A sum of squares for spinless fermions on a graph of six sites and seven bonds

The c are fermion operators, and n = c†c. There are N particles. Enclose the lowest eigenvalue E₀ of
  (a) H = 3n₁n₂ + 3n₂n₃ + 3n₂n₄ + 3n₃n₄ + 3n₃n₅ + 3n₄n₅ + 3n₅n₆ + (c†₁c₂ + c†₂c₃ + c†₂c₄ + c†₃c₄ + c†₃c₅ + c†₄c₅ + c†₅c₆ + h.c.); N = 3
  (b) H = −n₁n₂ − n₂n₃ − n₂n₄ − 2n₃n₄ − n₃n₅ − n₄n₅ − n₅n₆ + (c†₁c₂ + c†₂c₃ + c†₂c₄ + c†₃c₄ + c†₃c₅ + c†₄c₅ + c†₅c₆ + h.c.); N = 2

Bounds are rounded outwards (lower ones down, upper ones up). Unless stated otherwise, percentages come from the rounded numbers as printed.

(a) The aim is to write the energy as a constant plus squares A†A, whose means cannot be negative. H is unchanged by complex conjugation and the site permutations (3 4) and (1 6)(2 5). Average the ground state over the group that these generate, and write ≃ between operators that then have equal means. Then H ≃ 4c†₁c₂ + 8c†₂c₃ + 2c†₃c₄ + 6n₁n₂ + 12n₂n₃ + 3n₃n₄. Take
  A₁ = 4c†₃ − 4c†₄ + 4n₃c†₄ − 4n₄c†₃ − 4n₅c†₃ + 5n₅c†₄
    A₁†A₁ = 32 − 32n₃ − 32n₄ − 31n₅ + 32n₃n₄ + 56n₃n₅ + 47n₄n₅ − 72n₃n₄n₅ + (20n₅c†₃c₄ + h.c.) ≃ 32 − 31n₂ − 64n₃ + 103n₂n₃ + 32n₃n₄ + 40n₂c†₃c₄ − 72n₂n₃n₄
  A₂ = 4c†₅ − 2n₃c†₅ − 2n₄c†₅ − 5n₅c†₆
    A₂†A₂ = 16 − 12n₃ − 12n₄ + 9n₅ + 8n₃n₄ + 12n₃n₅ + 12n₄n₅ − 25n₅n₆ − 8n₃n₄n₅ + (20c†₅c₆ − 10n₃c†₅c₆ − 10n₄c†₅c₆ + h.c.) ≃ 16 + 9n₂ − 24n₃ + 40c†₁c₂ − 25n₁n₂ + 24n₂n₃ + 8n₃n₄ − 40n₃c†₁c₂ − 8n₂n₃n₄
  A₃ = 2c†₅c₆ + 5n₃n₅ + 5n₄n₅
    A₃†A₃ = 4n₆ + 25n₃n₅ + 25n₄n₅ − 4n₅n₆ + 50n₃n₄n₅ + (10n₃c†₅c₆ + 10n₄c†₅c₆ + h.c.) ≃ 4n₁ − 4n₁n₂ + 50n₂n₃ + 40n₃c†₁c₂ + 50n₂n₃n₄
  A₄ = 7 − 9n₅ − 6n₆ + 2c†₃c₅ + 2c†₄c₅ − 3c†₅c₃ − 3c†₅c₄ + 2n₅n₆
    A₄†A₄ = 49 + 9n₃ + 9n₄ − 37n₅ − 48n₆ − 13n₃n₅ − 13n₄n₅ + 80n₅n₆ + (9c†₃c₄ + 20c†₃c₅ + 20c†₄c₅ − 13n₅c†₃c₄ + h.c.) ≃ 49 − 48n₁ − 37n₂ + 18n₃ + 80c†₂c₃ + 18c†₃c₄ + 80n₁n₂ − 26n₂n₃ − 26n₂c†₃c₄
  (Σn − 3) ≃ −3 + 2n₁ + 2n₂ + 2n₃, whose mean is 0
Let W = 2A₁†A₁ + 3A₂†A₂ + 3A₃†A₃ + 3A₄†A₄ + 73(Σn − 3), and compare it with the energy term by term:
operator | coefficient in W | in 30H
c†₁c₂ | 3·40 = 120 | 120
c†₂c₃ | 3·80 = 240 | 240
c†₃c₄ | 3·18 = 54 | 60
n₁n₂ | 3·(−25) + 3·(−4) + 3·80 = 153 | 180
n₂n₃ | 2·103 + 3·24 + 3·50 + 3·(−26) = 350 | 360
n₃n₄ | 2·32 + 3·8 = 88 | 90
n₃ | 2·(−64) + 3·(−24) + 3·18 + 73·2 = 0 | 0
n₂n₃n₄ | 2·(−72) + 3·(−8) + 3·50 = −18 | 0
n₂c†₃c₄ | 2·40 + 3·(−26) = 2 | 0
n₂ | 2·(−31) + 3·9 + 3·(−37) + 73·2 = 0 | 0
n₃c†₁c₂ | 3·(−40) + 3·40 = 0 | 0
n₁ | 3·4 + 3·(−48) + 73·2 = 14 | 0
1 | 2·32 + 3·16 + 3·49 + 73·(−3) = 40 | 0
So 30H ≃ W − 40 − 14n₁ + 6c†₃c₄ + 27n₁n₂ + 10n₂n₃ + 2n₃n₄ − 2n₂c†₃c₄ + 18n₂n₃n₄. As ⟨W⟩ ≥ 0 and products of n's have means in [0, 1] and the other terms in [−½, ½], E₀ ≥ (−40 − 14 − 3 − 1)/30 = −29/15 ≥ −1.9334.

For an upper bound, take the product (unnormalized; a ket lists its sites' occupations, and its own creation operators stand in the order of those sites):
  3|10⟩ − |01⟩ on sites 1 and 2, with ⟨c†₁c₂⟩ = −3/10, ⟨n₁n₂⟩ = 0, ⟨n₂⟩ = 1/10
  |1100⟩ − 2|1010⟩ + 6|1001⟩ + 2|0110⟩ − 6|0101⟩ on sites 3, 4, 5 and 6, with ⟨c†₃c₄⟩ = −40/81, ⟨c†₃c₅⟩ = ⟨c†₄c₅⟩ = −2/81, ⟨c†₅c₆⟩ = −8/27, ⟨n₃⟩ = ⟨n₄⟩ = 41/81, ⟨n₃n₄⟩ = 1/81, ⟨n₃n₅⟩ = ⟨n₄n₅⟩ = 4/81, ⟨n₅n₆⟩ = 0
The blocks are created one after another. Between two of them, hopping has mean 0, and densities are independent. This gives 2·(−3/10) + 2·(−40/81) + 4·(−2/81) + 2·(−8/27) = −923/405 from the hopping and 6·(1/10)·(41/81) + 3·(1/81) + 6·(4/81) = 86/135 from the interaction. So ⟨H⟩ = −133/81 ≤ −1.6419.

Hence −1.9334 ≤ E₀ ≤ −1.6419, a gap of 13% of the energy that the trial state gains by hopping (2.279). Numerically (uncertified) E₀ ≈ −1.6936, so the lower bound has 82% of the slack. Of the unrounded lower bound's slack in the ground state, in shares rounded to add up, the squares in turn hold 2%, 3%, 3%, 45%, and the leftover terms 47%.

(b) Average as before. Then H ≃ 4c†₁c₂ + 8c†₂c₃ + 2c†₃c₄ − 2n₁n₂ − 4n₂n₃ − 2n₃n₄. Take
  A₁ = 1 − 2n₃ + 6n₄ − 6n₅ + 4c†₂c₃ + 4c†₃c₅ + 6c†₄c₅ − 6c†₅c₄ (a G condition, as squares of one-body operators are called)
    A₁†A₁ = 1 + 16n₃ + 84n₄ + 76n₅ − 16n₂n₃ − 24n₃n₄ + 8n₃n₅ − 144n₄n₅ + (4c†₂c₃ − 4c†₃c₅ + 72c†₄c₅ + 24n₄c†₂c₃ + 24n₄c†₃c₅ − 24n₅c†₂c₃ − 24n₅c†₃c₄ − 24c†₂c†₄c₅c₃ + 24c†₂c†₅c₄c₃ + h.c.) ≃ 1 + 76n₂ + 100n₃ + 144c†₂c₃ − 152n₂n₃ − 24n₃n₄ − 48n₂c†₃c₄ − 48n₂c†₃c₅ + 96n₃c†₂c₄ − 48c†₂c†₃c₅c₄
  A₂ = 2n₄ + c†₃c₅ + 3c†₄c₂ + 3c†₄c₃ + n₄n₅
    A₂†A₂ = 9n₂ + 9n₃ + 4n₄ + n₅ − 9n₂n₄ − 9n₃n₄ − n₃n₅ + 5n₄n₅ + (9c†₂c₃ + 6c†₂c₄ + 6c†₃c₄ − 9n₄c†₂c₃ + 2n₄c†₃c₅ + 3n₅c†₂c₄ + 3n₅c†₃c₄ + 3c†₂c†₃c₅c₄ + h.c.) ≃ 10n₂ + 13n₃ + 30c†₂c₃ + 12c†₃c₄ − 5n₂n₃ − 9n₃n₄ + 6n₂c†₃c₄ + 6n₂c†₃c₅ − 14n₃c†₂c₄ + 6c†₂c†₃c₅c₄
  A₃ = n₅ + 2c†₅c₆ (a G condition)
    A₃†A₃ = n₅ + 4n₆ − 4n₅n₆ + (2c†₅c₆ + h.c.) ≃ 4n₁ + n₂ + 4c†₁c₂ − 4n₁n₂
  (Σn − 2) ≃ −2 + 2n₁ + 2n₂ + 2n₃, whose mean is 0
Let W = A₁†A₁ + 8A₂†A₂ + 48A₃†A₃ − 102(Σn − 2):
operator | in W | in 48H
c†₁c₂ | 48·4 = 192 | 192
c†₂c₃ | 144 + 8·30 = 384 | 384
c†₃c₄ | 8·12 = 96 | 96
n₁n₂ | 48·(−4) = −192 | −96
n₂n₃ | −152 + 8·(−5) = −192 | −192
n₃n₄ | −24 + 8·(−9) = −96 | −96
n₃ | 100 + 8·13 − 102·2 = 0 | 0
n₂ | 76 + 8·10 + 48 − 102·2 = 0 | 0
n₃c†₂c₄ | 96 + 8·(−14) = −16 | 0
n₂c†₃c₅ | −48 + 8·6 = 0 | 0
c†₂c†₃c₅c₄ | −48 + 8·6 = 0 | 0
n₂c†₃c₄ | −48 + 8·6 = 0 | 0
n₁ | 48·4 − 102·2 = −12 | 0
1 | 1 − 102·(−2) = 205 | 0
So 48H ≃ W − 205 + 12n₁ + 96n₁n₂ + 16n₃c†₂c₄. Thus E₀ ≥ (−205 − 8)/48 = −71/16 = −4.4375.

For an upper bound, take the state:
  |101000⟩ − |100100⟩ − 3|011000⟩ + 3|010100⟩ − 6|001100⟩ + 3|001010⟩ − |001001⟩ − 3|000110⟩ + |000101⟩ on sites 1, 2, 3, 4, 5 and 6, with ⟨c†₁c₂⟩ = ⟨c†₅c₆⟩ = −3/38, ⟨c†₂c₃⟩ = ⟨c†₂c₄⟩ = ⟨c†₃c₅⟩ = ⟨c†₄c₅⟩ = −9/38, ⟨c†₃c₄⟩ = −5/19, ⟨n₁n₂⟩ = ⟨n₅n₆⟩ = 0, ⟨n₂n₃⟩ = ⟨n₂n₄⟩ = ⟨n₃n₅⟩ = ⟨n₄n₅⟩ = 9/76, ⟨n₃n₄⟩ = 9/19
This gives 4·(−3/38) + 8·(−9/38) + 2·(−5/19) = −52/19 from the hopping and −4·(9/76) − 2·(9/19) = −27/19 from the interaction. So ⟨H⟩ = −79/19 ≤ −4.1578.

Hence −4.4375 ≤ E₀ ≤ −4.1578, a gap of 10% of the energy that the trial state gains by hopping (2.737). Numerically E₀ ≈ −4.1642, so the lower bound has 98% of the slack. The squares hold 43%, 10%, 13%, and the leftover terms 34%.